A Delsarte–Yudin test of the tensor product of simplices with 5 and 7 vertices as a ground state of 1/r⁶ on S²³

N = 35 classical particles lie on the unit sphere in ℝ²⁴, and r is the chord between two. The energy E sums 1/r⁶ over all 595 pairs, and E₀ is its minimum. The candidate is the tensor products of unit vectors to the vertices of regular simplices of 5 and 7 points.

Bounds are rounded outwards (lower ones down, upper ones up). Unlike other decimals, differences from a bound (also as percentages) use its printed value.

Inner products multiply. Changing a factor contributes −1/4 and −1/6 respectively, in 4 and 6 ways.

With t = x·y = 1 − r²/2, a pair has f(t) = 1/(2 − 2t)³. The zonal polynomials of S²³ are P₁ = t, P₂ = (24t² − 1)/23, P₃ = (26t³ − 3t)/23, P₄ = (728t⁴ − 156t² + 3)/575, P₅ = (168t⁵ − 56t³ + 3t)/115, … Decimals are calculated from unrounded values, and then rounded.
t | partners n | f | P₂ | P₃ | P₄ | P₅
−1/4 | 4 | 8/125 | 1/46 | 11/736 | −5/736 | −1/2944
−1/6 | 6 | 27/343 | −1/69 | 41/2484 | −5/3726 | −17/7452
1/24 | 24 | 1728/12167 | −1/24 | −37/6912 | 197/41472 | 349/331776
So E/N = ½ Σ n f = 2.06843. The candidate's structure factors S_k = 1 + Σ n P_k are S₁ = 0, S₂ = 0, S₃ = 2275/2208, S₄ = 42875/39744, S₅ = 4655/4608, so it's a 2-design. Any configuration's S_k are sums of squares, and for h = Σ c_k P_k,
2E/N = 35c₀ − h(1) + Σ n (f − h) + Σ_(k≥1) c_k S_k.
A bound needs h ≤ f and c₁, c₂, … ≥ 0.

Interpolating f at its own −1/4, −1/4, −1/6, −1/6, 1/24, 1/24 gives Newton coefficients 8/125, 96/625, 59184/214375, 0.403608, 0.700042, 1.09117, and h = 0.163815 + 0.539464 P₁ + 1.04108 P₂ + 1.40936 P₃ + 1.23521 P₄ + 0.746934 P₅. It proves E₀/N ≥ 0.298, and misses the candidate by (c₃S₃ + c₄S₄ + c₅S₅)/2 ≈ 1.77.

In an ideal 2-design, the 34 partners would have Σt = −1, Σt² = 11/24. Radau quadrature puts them at −1 and the root of 792t + 13, that is at −1, −0.0164, with weights 0.45, 33.55. Let h touch f nearby. The divided differences of f at −1, 0, 0 are
order 0: 1/64, 1/8, 1/8
order 1: 7/64, 3/8
order 2: 17/64
Newton's products expand as
t + 1 = 1 + P₁
(t + 1)t = 1/24 + P₁ + (23/24) P₂
So h = 209/1536 + (3/8) P₁ + (391/1536) P₂. The slack f − h = (1/64)(t + 1)t²(31 − 44t + 17t²)/(1 − t)³ is nonnegative on [−1, 1). Hence E₀/N ≥ (35c₀ − h(1))/2 = (35 × 209/1536 − 49/64)/2, and
1.9983 ≤ E₀/N ≤ 2.0685.

These bounds differ by 0.0702, which is 8.5% of the 0.826 saved over random positions. Of the slack, 46.1% comes from t = −1/4, 37.8% from t = −1/6 and 16.1% from t = 1/24. The candidate is not a ground state: numerical descent reaches a verified E/N ≤ 2.0237, which is below the candidate's E/N by 0.0447, or 64% of the gap. So 1.9983 ≤ E₀/N ≤ 2.0237.

Lower degrees give 1.94 (degree 1, contacts at −0.029).